The dipole moment μ_y of 1,2,4-oxadiazole from energy bounds alone

1,2,4-Oxadiazole, C₂H₂N₂O, is the planar ring O–N–CH–N–CH, numbered 1 to 5 in that order. The ring atoms lie on a circle in the yz plane, with z pointing from its centre to O1 and numbers increasing from +z towards +y, and outside bonds are radial. It has O1–N2 = 1.37, N2–C3 = 1.31, C3–N4 = 1.37, N4–C5 = 1.29, C5–O1 = 1.34 and C–H = 1.09 Å. Ĥ is the Coulomb Hamiltonian of 6 π electrons (30 more are frozen) in 5 orbitals: π₁² π₂² π₃² of Hartree–Fock (RHF) in cc-pVDZ, and the 2 virtual π combinations closest to the STO-3G space. Its rounded integrals define a finite-basis problem, not the continuum one. Energies are in mEh, with totals counted from E(RHF) = −260.609 Eh. The Fock levels are π₁ −689 (51% on O1), π₂ −472 (39% on N4), π₃ −408 (44% on N2), π₄ 193 (35% on C5) and π₅ 303. Percentages are uncertified weights of orbitals on atoms and, below, of vectors in excitations i → a of the RHF determinant (only the largest are listed).

ψ is the lowest of 50 ¹A′ states (in Cs), and A is the dipole moment μ_y, Σqy over all charges q, about the centre of nuclear charge (in D). Operators are projected on these states. Enclose ⟨A⟩ in ψ from the concavity of the lowest energy of Ĥ + λA, using a sharp floor under the second level and these trial states, found anew at each λ in fixed orbitals: Ritz vectors in the Hartree–Fock determinant's Krylov spaces. Bounds are rounded outwards. Widths are taken from the printed bounds; other table entries, intermediate steps and diagnostics use unrounded values.

As exceptions, the worked example's bounds on ⟨A⟩, its δ, each λ* and ratios quoted in the text come from the printed numbers. The Ritz bound U is rounded up, and Temple's L down.

Shell by shell, RHF gives −0.086 (frozen electrons) − 2×0.122 (π₁) + 2×0.612 (π₂) − 2×1.120 (π₃) ≈ −1.35. A's spectrum lies between A₋ = −17.5 and A₊ = 16.8. With ψ as a trial state, the lowest ¹A′ level of Ĥ + λ(A + 1.3) obeys E₀(λ) ≤ E₀(0) + λ(⟨A⟩ + 1.3). So ⟨A⟩ is enclosed by a Ritz bound U ≥ E₀(0) and Temple's L = E − σ²/(β − E) ≤ E₀(±λ), where E and σ are a trial state's mean energy and spread. β is the second level (at λ = 0, 44% π₂ → π₄) rounded down, and is proved by an untimed Cholesky factorization after lifting the lowest state. λ is in mEh per D.

Krylov 4 (4 functions) has U = −55.38. At λ = 5, L = −55.177 − 16.872²/(273 + 55.177) ≈ −56.05, so ⟨A⟩ ≥ −1.3 + (−56.05 + 55.38)/5 ≈ −1.44. At λ = −5, L = −57.060 − 20.027²/(270 + 57.060) ≈ −58.29, so ⟨A⟩ ≤ −1.3 + (−55.38 + 58.29)/5 ≈ −0.71.
λ | E | σ | β | L | ⟨A⟩
−20 | −70.76 | 27.1 | 227 | −73.23 | ≤ −0.40
−10 | −60.17 | 21.9 | 259 | −61.68 | ≤ −0.67
−5 | −57.06 | 20.0 | 270 | −58.29 | ≤ −0.71
−2 | −55.88 | 19.0 | 273 | −56.98 | ≤ −0.50
−1 | −55.61 | 18.6 | 274 | −56.66 | ≤ −0.02
0 | −55.39 | 18.3 | 274 | −56.41 | –
1 | −55.23 | 18.0 | 275 | −56.21 | ≥ −2.13
2 | −55.13 | 17.7 | 275 | −56.08 | ≥ −1.65
5 | −55.18 | 16.9 | 273 | −56.05 | ≥ −1.44
10 | −56.46 | 16.5 | 265 | −57.31 | ≥ −1.50
20 | −63.70 | 22.2 | 237 | −65.34 | ≥ −1.80

Summed over excited states, the uncertified curvature −E₀″(0) is χ = 2×2.40²/392 (74% π₃ → π₄) + 2×2.65²/520 (76% π₂ → π₅) + … ≈ 0.0585. If the uncertainty δ = U − L(0) = 1.03 and χ stayed constant, ±λ would give a width of 2δ/λ + χλ, which is least, 0.69, at λ* = √(2.06/0.0585) ≈ 5.9. Of the actual 0.73, rounding aside, about 41% comes from curvature, 39% from the errors of L and the rest from the error of U. Upper bounds E cannot replace L: doing so at λ = ±0.2 would claim [−1.117, −1.105], and miss the true −1.095.

For each trial space, trying round λ in a range set by λ*, the excitation gap and A's spread, and with the width in units of 0.252, the distance from RHF's −1.347 to the uncertified true −1.095:
trial | dimension | ms each | δ | λ* | best λ tried | lower | upper | width
RHF | 1 | <0.1 | 170 | 76 | ±20 | −13 | 11 | 95
Krylov 2 | 2 | 0.2 | 20 | 26 | ±20 | −3.1 | 1.1 | 17
Krylov 4 | 4 | 0.3 | 1.0 | 5.9 | ±5 | −1.44 | −0.71 | 2.9
Krylov 6 | 6 | 0.4 | 0.067 | 1.5 | ±2 | −1.19 | −1.00 | 0.75
Krylov 8 | 8 | 0.5 | 0.0022 | 0.27 | ±0.2 | −1.112 | −1.078 | 0.13

From Krylov 4 to Krylov 8, δ shrinks 450-fold and the width 21-fold. The RHF value, −1.34698, is first excluded by Krylov 6, and Krylov 8 proves that correlation in this space raises ⟨A⟩ by 0.234 to 0.269 D. ⟨A⟩ is negative, as Krylov 4 is the first to prove. Of the uncertified shift, 0.252, changes of occupation (chiefly π₁ −0.016, π₂ −0.040, π₃ −0.080, π₄ +0.081 and π₅ +0.056) supply 0.088. The other 0.164 is off-diagonal, A_pq times the density matrix, with its largest terms from π₃–π₄ (2×2.54×0.0409 ≈ 0.21), π₂–π₅ (2×1.53×(−0.0187) ≈ −0.057) and π₄–π₅ (2×3.63×(−0.00578) ≈ −0.042).